A lower bound worked in full for FAlN⁻ with N–Al–F at 120°, (4e, 4o)

The model geometry is linear, with these bond lengths in Å: Al–N 1.69; Al–F 1.71. From there the angle N–Al–F is set to 120°. H is the Coulomb Hamiltonian of 4 electrons in the 4 natural orbitals of a ¹A′ CASSCF/def2-SVP solution, with 13 inner orbitals (11 a′, 2 a″) kept full.

Orbitals (Cs labels; main atomic weights):
1 (a″): π(Al–N); N 2p 66%, Al 3p 33%
2 (a′): in-plane π(Al–N); N 2p 40%, Al 3s 29%, Al 3p 28%
3 (a′): in-plane π*(Al–N); N 2p 56%, Al 3s 22%
4 (a″): π*(Al–N); Al 3p 62%, N 2p 34%

With E_pq = Σ_σ a†_pσ a_qσ, and leaving out the constant energy of the nuclei and inner orbitals, H = Σ h_pq E_pq + ½ Σ (pq|rs)(E_pq E_rs − δ_qr E_ps). The integrals below, rounded to whole millihartrees (mEh), define this finite model, whose lower bounds say nothing about the continuum. Those not related to them by permutation symmetry are zero.
h₁₁ = −1211, h₂₂ = −1106, h₃₃ = −1070, h₄₄ = −842, h₁₄ = 288, h₂₃ = 281
(11|11) = 443, (22|22) = 353, (33|33) = 401, (44|44) = 341, (11|22) = 345, (11|33) = 374, (11|44) = 368, (22|33) = 367, (22|44) = 317, (33|44) = 337
(12|12) = 20, (13|13) = 17, (14|14) = 121, (23|23) = 144, (24|24) = 27, (34|34) = 24
(11|14) = −132, (11|23) = −120, (12|13) = −5, (12|24) = 6, (12|34) = 19, (13|24) = 16, (13|34) = −2, (14|22) = −63, (14|23) = 104, (14|33) = −93, (14|44) = −80, (22|23) = −59, (23|33) = −90, (23|44) = −63, (24|34) = 11

Enclose its lowest singlet energy E by a trial state and a certificate short enough to check.

Energy bounds are rounded outwards (lower ones down, upper ones up), and floors on eigenvalues and the certificate's constant are rounded down. Gaps come from the printed energies.

The determinant Φ with occupations |2200⟩ has E₀ = 2h₁₁ + 2h₂₂ + (11|11) + (22|22) + 4(11|22) − 2(12|12) = −2498. These orthogonal functions have its spin:
E₃₂²Φ/2, with coupling to Φ (23|23) = 144, lies −2h₂₂ + 2h₃₃ − (22|22) + (33|33) − 4(11|22) + 4(11|33) + 2(12|12) − 2(13|13) = 242 above it
E₄₁²Φ/2, with coupling to Φ (14|14) = 121, lies −2h₁₁ + 2h₄₄ − (11|11) + (44|44) − 4(11|22) + 4(22|44) + 2(12|12) − 2(24|24) = 510 above it
E₃₂E₄₁Φ, with squared norm 4 and coupling to Φ −2(13|24) + 4(14|23) = 384
E₃₁²E₄₂²Φ/4, with coupling to Φ 0
On Φ and these, H − E₀ has the lower triangle [0; 144, 242; 121, 0, 510; 384, 378, 378, 2392; 0, 121, 144, 384, 716]. The coefficients 1, −0.37, −0.18, −0.08, 0.12 give E ≤ −2498 − 127.3614/1.2093 ≤ −2603.31. Full CI, which is numerically exact, gives E ≤ −2614.016, so the correlation energy E₀ − E is 116.016 mEh.

On 4 electrons, H is a sum over pairs of K = (h + h′)/3 + v, where h and h′ act on the pair's two electrons and v is their repulsion. A singlet has on average 3 singlet and 3 triplet pairs. Each costs at least K's lowest eigenvalue for its spin (the D condition). The normalized pair 11 has 2×(−1211)/3 + 443 = −364.3, and 12 has (−1211 − 1106)/3 + 345 ± 20. Here are K's blocks, as rounded lower triangles, each with a floor on its eigenvalues that was proved by exact elimination.
Singlet 11, 14, 22, 23, 33, 44: [−364.3; −50.9, −195.3; 20.0, 8.5, −384.3; −7.1, 35.0, 49.0, −214.3; 17.0, −2.8, 144.0, 5.2, −312.3; 121.0, 22.6, 27.0, 15.6, 24.0, −220.3] ≥ −501.7
Singlet 12, 13, 24, 34: [−407.3; −31.3, −369.3; 39.0, 123.0, −305.3; 120.0, 1.0, 41.7, −276.3] ≥ −504.5
Triplet 12, 13, 24, 34: [−447.3; −21.3, −403.3; −27.0, −85.0, −359.3; −88.0, −5.0, 19.7, −324.3] ≥ −510.4
Triplet 14, 23: [−437.3; 3.0, −502.3] ≥ −502.5
So E ≥ −3×504.5 − 3×510.4 = −3044.7, a gap of 371% of the correlation energy.

Holes give the Q condition. The full shell has the Fock elements F₁₁ = −1211 + 443 + 2×345 − 20 + 2×374 − 17 + 2×368 − 121 = 1248, F₂₂ = −1106 + 353 + 2×345 − 20 + 2×367 − 144 + 2×317 − 27 = 1114, F₃₃ = −1070 + 401 + 2×374 − 17 + 2×367 − 144 + 2×337 − 24 = 1302, F₄₄ = −842 + 341 + 2×368 − 121 + 2×317 − 27 + 2×337 − 24 = 1371, F₁₄ = −240 and F₂₃ = −240, and the energy tr(h + F) = 806. Its 4 holes have −F for h and the same repulsion, and form 3 singlet and 3 triplet pairs.
Singlet 11, 14, 22, 23, 33, 44: [−389.0; −73.5, −384.0; 20.0, 8.5, −389.7; −7.1, 35.0, 29.7, −294.3; 17.0, −2.8, 144.0, −14.1, −467.0; 121.0, 0, 27.0, 15.6, 24.0, −573.0] ≥ −639.1
Singlet 12, 13, 24, 34: [−422.3; −45.0, −459.0; 23.0, 123.0, −484.3; 120.0, −15.0, 28.0, −530.0] ≥ −608.7
Triplet 12, 13, 24, 34: [−462.3; −35.0, −493.0; −11.0, −85.0, −538.3; −88.0, 11.0, 6.0, −578.0] ≥ −626.7
Triplet 14, 23: [−626.0; 3.0, −582.3] ≥ −626.3
So E ≥ 806 − 3×639.1 − 3×626.7 = −2991.4, a gap of 325%.

Subtracting squares first does better. Let γ_pq = ⟨E_pq⟩ and Γ_pq,rs = Σ_στ ⟨a†_pσ a†_qτ a_sτ a_rσ⟩ = Γ_qp,sr = Γ_rs,pq in a real state, so that ⟨H⟩ = Σ h_pq γ_pq + ½ Σ (pr|qs) Γ_pq,rs. ‖B‖² is ⟨B†B⟩ summed over any spin components, P†_pq = a†_p↑a†_q↓ + a†_q↑a†_p↓ (one term if p = q), and T†_pq creates a normalized triplet pair.
s₁ = ‖E₂₃ + 0.97E₁₄ + 0.57E₃₂ + 0.45E₄₁‖² = 0.2025γ₁₁ + 0.3249γ₂₂ + γ₃₃ + 0.9409γ₄₄ + 1.1434Γ₁₄,₄₁ + 1.3249Γ₂₃,₃₂ + 0.873Γ₁₁,₄₄ + 2.0058Γ₁₂,₄₃ + 2.453Γ₁₃,₄₂ + 1.14Γ₂₂,₃₃
s₂ = ‖P†₂₂ + 0.67P†₂₃ + 0.35P†₃₃‖² = 2.0203 − 1.4489γ₂₂ − 0.5714γ₃₃ − 1.809γ₂₃ + 0.5Γ₂₂,₂₂ + 0.4489Γ₂₃,₂₃ + 0.4489Γ₂₃,₃₂ + 0.06125Γ₃₃,₃₃ + 1.34Γ₂₂,₂₃ + 0.35Γ₂₂,₃₃ + 0.469Γ₂₃,₃₃
s₃ = ‖P†₂₂ + 0.48P†₁₁ + 0.48P†₃₃ + 0.26P†₄₄‖² = 1.5284 − 0.2304γ₁₁ − γ₂₂ − 0.2304γ₃₃ − 0.0676γ₄₄ + 0.1152Γ₁₁,₁₁ + 0.5Γ₂₂,₂₂ + 0.1152Γ₃₃,₃₃ + 0.0338Γ₄₄,₄₄ + 0.48Γ₁₁,₂₂ + 0.2304Γ₁₁,₃₃ + 0.1248Γ₁₁,₄₄ + 0.48Γ₂₂,₃₃ + 0.26Γ₂₂,₄₄ + 0.1248Γ₃₃,₄₄
s₄ = ‖P†₁₂ + 0.45P†₂₄ + 0.32P†₃₄‖² = 2.6098 − γ₁₁ − 1.2025γ₂₂ − 0.1024γ₃₃ − 0.3049γ₄₄ − 0.9γ₁₄ − 0.288γ₂₃ + Γ₁₂,₁₂ + Γ₁₂,₂₁ + 0.2025Γ₂₄,₂₄ + 0.2025Γ₂₄,₄₂ + 0.1024Γ₃₄,₃₄ + 0.1024Γ₃₄,₄₃ + 0.9Γ₁₂,₂₄ + 0.64Γ₁₂,₃₄ + 0.9Γ₁₂,₄₂ + 0.64Γ₁₂,₄₃ + 0.288Γ₂₄,₃₄ + 0.288Γ₂₄,₄₃
s₅ = ‖P†₁₁ − 0.54P†₁₄ + 0.23P†₄₄‖² = 1.6361 − 1.2916γ₁₁ − 0.3445γ₄₄ + 1.3284γ₁₄ + 0.5Γ₁₁,₁₁ + 0.2916Γ₁₄,₁₄ + 0.2916Γ₁₄,₄₁ + 0.02645Γ₄₄,₄₄ − 1.08Γ₁₁,₁₄ + 0.23Γ₁₁,₄₄ − 0.2484Γ₁₄,₄₄
s₆ = ‖T†₂₃‖² = 3 − 1.5γ₂₂ − 1.5γ₃₃ + 0.5Γ₂₃,₂₃ − 0.5Γ₂₃,₃₂
s₇ = ‖T†₁₂ − 0.62T†₁₃ − 0.37T†₂₄‖² = 4.5639 − 2.0766γ₁₁ − 1.70535γ₂₂ − 0.5766γ₃₃ − 0.20535γ₄₄ − 1.11γ₁₄ + 1.86γ₂₃ + 0.5Γ₁₂,₁₂ − 0.5Γ₁₂,₂₁ + 0.1922Γ₁₃,₁₃ − 0.1922Γ₁₃,₃₁ + 0.06845Γ₂₄,₂₄ − 0.06845Γ₂₄,₄₂ − 0.62Γ₁₂,₁₃ − 0.37Γ₁₂,₂₄ + 0.62Γ₁₂,₃₁ + 0.37Γ₁₂,₄₂ + 0.2294Γ₁₃,₂₄ − 0.2294Γ₁₃,₄₂
s₈ = ‖P†₁₃ − 0.93P†₁₂ − 0.3P†₃₄‖² = 3.9098 − 1.8649γ₁₁ − 0.8649γ₂₂ − 1.09γ₃₃ − 0.09γ₄₄ + 0.6γ₁₄ + 1.86γ₂₃ + 0.8649Γ₁₂,₁₂ + 0.8649Γ₁₂,₂₁ + Γ₁₃,₁₃ + Γ₁₃,₃₁ + 0.09Γ₃₄,₃₄ + 0.09Γ₃₄,₄₃ − 1.86Γ₁₂,₁₃ − 1.86Γ₁₂,₃₁ + 0.558Γ₁₂,₃₄ + 0.558Γ₁₂,₄₃ − 0.6Γ₁₃,₃₄ − 0.6Γ₁₃,₄₃
s₉ = ‖P†₂₃ + 0.64P†₁₄ + 0.47P†₂₂ − 0.43P†₁₁‖² = 3.225 − 0.5945γ₁₁ − 1.2209γ₂₂ − γ₃₃ − 0.4096γ₄₄ + 0.5504γ₁₄ − 0.94γ₂₃ + 0.09245Γ₁₁,₁₁ + 0.4096Γ₁₄,₁₄ + 0.4096Γ₁₄,₄₁ + 0.11045Γ₂₂,₂₂ + Γ₂₃,₂₃ + Γ₂₃,₃₂ − 0.5504Γ₁₁,₁₄ − 0.2021Γ₁₁,₂₂ − 0.86Γ₁₁,₂₃ + 0.6016Γ₁₄,₂₂ + 1.28Γ₁₄,₂₃ + 1.28Γ₁₄,₃₂ + 0.94Γ₂₂,₂₃

In ⟨H⟩ − 87s₁ − 40.5s₂ − 34s₃ − 14s₄ − 84.9s₅ − 37.7s₆ − 34.3s₇ − 17s₈ − 15s₉, these coefficients change:
constant: −2.0203×40.5 − 1.5284×34 − 2.6098×14 − 1.6361×84.9 − 3×37.7 − 4.5639×34.3 − 3.9098×17 − 3.225×15 ≥ −693.72
γ₁₁: −1211 − 0.2025×87 + 0.2304×34 + 14 + 1.2916×84.9 + 2.0766×34.3 + 1.8649×17 + 0.5945×15 ≈ −985.28
γ₂₂: −1106 − 0.3249×87 + 1.4489×40.5 + 34 + 1.2025×14 + 1.5×37.7 + 1.70535×34.3 + 0.8649×17 + 1.2209×15 ≈ −876.69
γ₃₃: −1070 − 87 + 0.5714×40.5 + 0.2304×34 + 0.1024×14 + 1.5×37.7 + 0.5766×34.3 + 1.09×17 + 15 ≈ −1014.73
γ₄₄: −842 − 0.9409×87 + 0.0676×34 + 0.3049×14 + 0.3445×84.9 + 0.20535×34.3 + 0.09×17 + 0.4096×15 ≈ −873.33
γ₁₄: 576 + 0.9×14 − 1.3284×84.9 + 1.11×34.3 − 0.6×17 − 0.5504×15 ≈ 495.44
γ₂₃: 562 + 1.809×40.5 + 0.288×14 − 1.86×34.3 − 1.86×17 + 0.94×15 ≈ 557.98
Γ₁₁,₁₁: 221.5 − 0.1152×34 − 0.5×84.9 − 0.09245×15 ≈ 173.75
Γ₁₂,₁₂: 345 − 14 − 0.5×34.3 − 0.8649×17 ≈ 299.15
Γ₁₂,₂₁: 20 − 14 + 0.5×34.3 − 0.8649×17 ≈ 8.45
Γ₁₃,₁₃: 374 − 0.1922×34.3 − 17 ≈ 350.41
Γ₁₃,₃₁: 17 + 0.1922×34.3 − 17 ≈ 6.59
Γ₁₄,₁₄: 368 − 0.2916×84.9 − 0.4096×15 ≈ 337.1
Γ₁₄,₄₁: 121 − 1.1434×87 − 0.2916×84.9 − 0.4096×15 ≈ −9.38
Γ₂₂,₂₂: 176.5 − 0.5×40.5 − 0.5×34 − 0.11045×15 ≈ 137.59
Γ₂₃,₂₃: 367 − 0.4489×40.5 − 0.5×37.7 − 15 ≈ 314.97
Γ₂₃,₃₂: 144 − 1.3249×87 − 0.4489×40.5 + 0.5×37.7 − 15 ≈ 14.4
Γ₂₄,₂₄: 317 − 0.2025×14 − 0.06845×34.3 ≈ 311.82
Γ₂₄,₄₂: 27 − 0.2025×14 + 0.06845×34.3 ≈ 26.51
Γ₃₃,₃₃: 200.5 − 0.06125×40.5 − 0.1152×34 ≈ 194.1
Γ₃₄,₃₄: 337 − 0.1024×14 − 0.09×17 ≈ 334.04
Γ₃₄,₄₃: 24 − 0.1024×14 − 0.09×17 ≈ 21.04
Γ₄₄,₄₄: 170.5 − 0.0338×34 − 0.02645×84.9 ≈ 167.11
Γ₁₁,₁₄: −264 + 1.08×84.9 + 0.5504×15 ≈ −164.05
Γ₁₁,₂₂: 20 − 0.48×34 + 0.2021×15 ≈ 6.71
Γ₁₁,₂₃: −10 + 0.86×15 = 2.9
Γ₁₁,₃₃: 17 − 0.2304×34 ≈ 9.17
Γ₁₁,₄₄: 121 − 0.873×87 − 0.1248×34 − 0.23×84.9 ≈ 21.28
Γ₁₂,₁₃: −240 + 0.62×34.3 + 1.86×17 ≈ −187.11
Γ₁₂,₂₄: 12 − 0.9×14 + 0.37×34.3 ≈ 12.09
Γ₁₂,₃₁: −10 − 0.62×34.3 + 1.86×17 ≈ 0.35
Γ₁₂,₃₄: 32 − 0.64×14 − 0.558×17 ≈ 13.55
Γ₁₂,₄₂: −126 − 0.9×14 − 0.37×34.3 ≈ −151.29
Γ₁₂,₄₃: 208 − 2.0058×87 − 0.64×14 − 0.558×17 ≈ 15.05
Γ₁₃,₂₄: 38 − 0.2294×34.3 ≈ 30.13
Γ₁₃,₃₄: −4 + 0.6×17 = 6.2
Γ₁₃,₄₂: 208 − 2.453×87 + 0.2294×34.3 ≈ 2.46
Γ₁₃,₄₃: −186 + 0.6×17 = −175.8
Γ₁₄,₂₂: 12 − 0.6016×15 ≈ 2.98
Γ₁₄,₂₃: 38 − 1.28×15 = 18.8
Γ₁₄,₃₂: 32 − 1.28×15 = 12.8
Γ₁₄,₄₄: −160 + 0.2484×84.9 ≈ −138.91
Γ₂₂,₂₃: −118 − 1.34×40.5 − 0.94×15 = −186.37
Γ₂₂,₃₃: 144 − 1.14×87 − 0.35×40.5 − 0.48×34 ≈ 14.33
Γ₂₂,₄₄: 27 − 0.26×34 = 18.16
Γ₂₃,₃₃: −180 − 0.469×40.5 ≈ −198.99
Γ₂₄,₃₄: −126 − 0.288×14 ≈ −130.03
Γ₂₄,₄₃: 22 − 0.288×14 ≈ 17.97
Γ₃₃,₄₄: 24 − 0.1248×34 ≈ 19.76
Sharing each, unrounded, among its equal moments gives new integrals, and a new K.
Singlet 11, 14, 22, 23, 33, 44: [−309.36; 0.77, −291.81; 6.71, 2.10, −309.27; 2.05, 15.80, −0.27, −301.10; 9.17, −2.83, 14.33, −9.19, −288.28; 21.28, 18.55, 18.16, 15.56, 19.76, −248.01] ≥ −317.78
Singlet 12, 13, 24, 34: [−313.06; −0.38, −309.67; 12.97, 16.29, −245.01; 14.30, −2.23, 36.96, −274.28] ≥ −317.80
Triplet 12, 13, 24, 34: [−329.96; −0.74, −322.86; −0.88, 13.84, −298.03; −0.75, 8.43, 19.00, −316.35] ≥ −330.10
Triplet 14, 23: [−273.06; 3.00, −329.91] ≥ −330.07
So E ≥ −693.72 − 3×317.80 − 3×330.10 = −2637.42, a gap of 20%, and with the short trial state −2637.42 ≤ E ≤ −2603.31.

What each square buys, with the weights optimized afresh each time:
square | E ≥ with those up to it | E ≥ with all but it
s₁ | −2816 | −2900
s₂ | −2742.1 | −2689.5
s₃ | −2725.9 | −2658.9
s₄ | −2710.7 | −2659.4
s₅ | −2686.2 | −2698.9
s₆ | −2669.5 | −2669.6
s₇ | −2663.3 | −2663.1
s₈ | −2641.9 | −2656.8
s₉ | −2635.8 | −2641.9

A semidefinite program over all squares of aa, a†a† and a†a (DQG) certifies −2620.94 (a gap of 6.0%, in 0.01 s). Adding T1 and T2′, the sums of two squares of cubic operators whose three-electron terms cancel, gives −2614.793 (a gap of 0.67%, in 0.04 s).